Building the Kantorovich potential of three electrons on 9 sites of a square lattice

A finite lattice model has three electrons, at most one per site. The sites are A (2,0), B (2,1), C (3,1), D (4,1), E (1,2), F (2,2), G (0,3), H (1,3), J (2,3):

      A
      B C D
    E F
  G H J

The Coulomb pair energy 60/r is rounded to w = 60, 42, 30, 27, 21, 20, 19, 17, 13 at squared distances r² = 1, 2, 4, 5, 8, 9, 10, 13, 20. The mean occupations are ρ = A 0.3, B 0.3, C 0.45, D 0.6, E 0.25, F 0.3, G 0.2, H 0.25, J 0.35. A plan is a mixture of configurations (lists of occupied sites) with these means, and V is the least mean repulsion of any plan. No quantum state with these occupations has less.

The pair energies are
   B  C  D  E  F  G  H  J
A 60 42 27 27 30 17 19 20
B    60 30 42 60 21 27 30
C       60 27 42 17 21 27
D          19 27 13 17 21
E             60 42 60 42
F                27 42 60
G                   60 30
H                      60

Given any potential u on the sites, call a configuration's repulsion minus its sum of u its net energy. If c is the lowest of the 84 net energies, averaging gives V ≥ c + Σ u_i ρ_i. Start from the Hartree potential Σ_{j≠i} w_ij ρ_j, rounded: u = A 84, B 113, C 104, D 71, E 100, F 114, G 71, H 94, J 89. The lowest is CFH, with c = 105 − 104 − 114 − 94 = −207, so V ≥ −207 + 276.55 = 69.55.

If every lowest configuration has at most k electrons in a set S, but ρ(S) > k, raising u on S by δ gains δ(ρ(S) − k), until a fuller configuration ties. Each step scans many sets for an S with a large gain. It lists the configurations that are lowest, then one that ties with them soonest and its present net energy. A site written twice counts double, and is raised by 2δ.
1. S = ABCDEFJ has ρ = 2.55 but gets 2 from CFH. CEJ has 3 there, at 96 − 104 − 100 − 89 = −197, so δ = 10. Now u = (94, 123, 114, 81, 110, 124, 71, 94, 99), c = −227, V ≥ 75.05.
2. S = ADG has ρ = 1.1 but gets none from CEJ, CFH. BDH has 1 there, at 74 − 123 − 81 − 94 = −224, so δ = 3. Now u = (97, 123, 114, 84, 110, 124, 74, 94, 99), c = −227, V ≥ 78.35.
3. S = CD has ρ = 1.05 but gets 1 from BDH, CEJ, CFH. CDE has 2 there, at 106 − 114 − 84 − 110 = −202, so δ = 25. Now u = (97, 123, 139, 109, 110, 124, 74, 94, 99), c = −252, V ≥ 79.6.
4. S = ADEFGHJ has ρ = 2.25 but gets 2 from BDH, CDE, CEJ, CFH. ADF has 3 there, at 84 − 97 − 109 − 124 = −246, so δ = 6. Now u = (103, 123, 139, 115, 116, 130, 80, 100, 105), c = −264, V ≥ 81.1.
5. S = ACDGHJ has ρ = 2.15 but gets 2 from ADF, BDH, CDE, CEJ, CFH. ACH has 3 there, at 82 − 103 − 139 − 100 = −260, so δ = 4. Now u = (107, 123, 143, 119, 116, 130, 84, 104, 109), c = −272, V ≥ 81.7.
6. S = ABCDGJ has ρ = 2.2 but gets at most 2 from ACH, ADF, BDH, CDE, CEJ, CFH. ACJ has 3 there, at 89 − 107 − 143 − 109 = −270, so δ = 2. Now u = (109, 125, 145, 121, 116, 130, 86, 104, 111), c = −276, V ≥ 82.1.
7. S = G has ρ = 0.2 but gets none from ACH, ACJ, ADF, BDH, BDJ, CDE, CEJ. CFG has 1 there, at 86 − 145 − 130 − 86 = −275, so δ = 1. Now u = (109, 125, 145, 121, 116, 130, 87, 104, 111), c = −276, V ≥ 82.3.
8. S = ABEG has ρ = 1.05 but gets 1 from ACH, ACJ, ADF, BDH, BDJ, CDE, CEJ, CFG. ACE has 2 there, at 96 − 109 − 145 − 116 = −274, so δ = 2. Now u = (111, 127, 145, 121, 118, 130, 89, 104, 111), c = −278, V ≥ 82.4.
9. S = ACDDEFGGHHJJ has ρ = 4.1 but gets at most 4 from ACE, ACH, ACJ, ADF, BDH, BDJ, CDE, CEJ, CFG. ADJ has 5 there, at 68 − 111 − 121 − 111 = −275, so δ = 3. Now u = (114, 127, 148, 127, 121, 133, 95, 110, 117), c = −290, V ≥ 82.7.
10. S = ABEG has ρ = 1.05 but gets 1 from ACH, ACJ, ADF, ADJ, BDH, BDJ, CDE, CEJ, CFG. ADE has 2 there, at 73 − 114 − 127 − 121 = −289, so δ = 1. Now u = (115, 128, 148, 127, 122, 133, 96, 110, 117), c = −291, V ≥ 82.75.

The lowest configurations can now be mixed into ρ, and such a plan attains the bound:
probability | configuration | repulsion | sum of u
0.25 | BDH | 30 + 27 + 17 = 74 | 365
0.2 | CFG | 42 + 17 + 27 = 86 | 377
0.15 | CEJ | 27 + 27 + 42 = 96 | 387
0.1 | ADF | 27 + 30 + 27 = 84 | 375
0.1 | ADJ | 27 + 20 + 21 = 68 | 359
0.05 | ACJ | 42 + 20 + 27 = 89 | 380
0.05 | ADE | 27 + 27 + 19 = 73 | 364
0.05 | BDJ | 30 + 30 + 21 = 81 | 372
0.05 | CDE | 60 + 27 + 19 = 106 | 397
Hence V = 0.25·74 + 0.2·86 + 0.15·96 + 0.1·84 + 0.1·68 + 0.05·89 + 0.05·73 + 0.05·81 + 0.05·106 = 82.75, which is 55.66 below the mean field, Σ_{i<j} w_ij ρ_i ρ_j ≈ 138.41. Relative to that 55.66, the gap was 24% initially, 7.9% after step 2, 1.9% after step 5, 0.63% after step 8 and 0.090% after step 9.

A state with this density exceeds V by its mean net energy above c. The next configurations are ACE (2 above), ADH (2 above), DFG (2 above), BDG (4 above), CDH (4 above) and CGJ (4 above). So any state with this density, quantum or classical, whose repulsion is at most 82.95 has at least 90% of its probability on the ten lowest ones.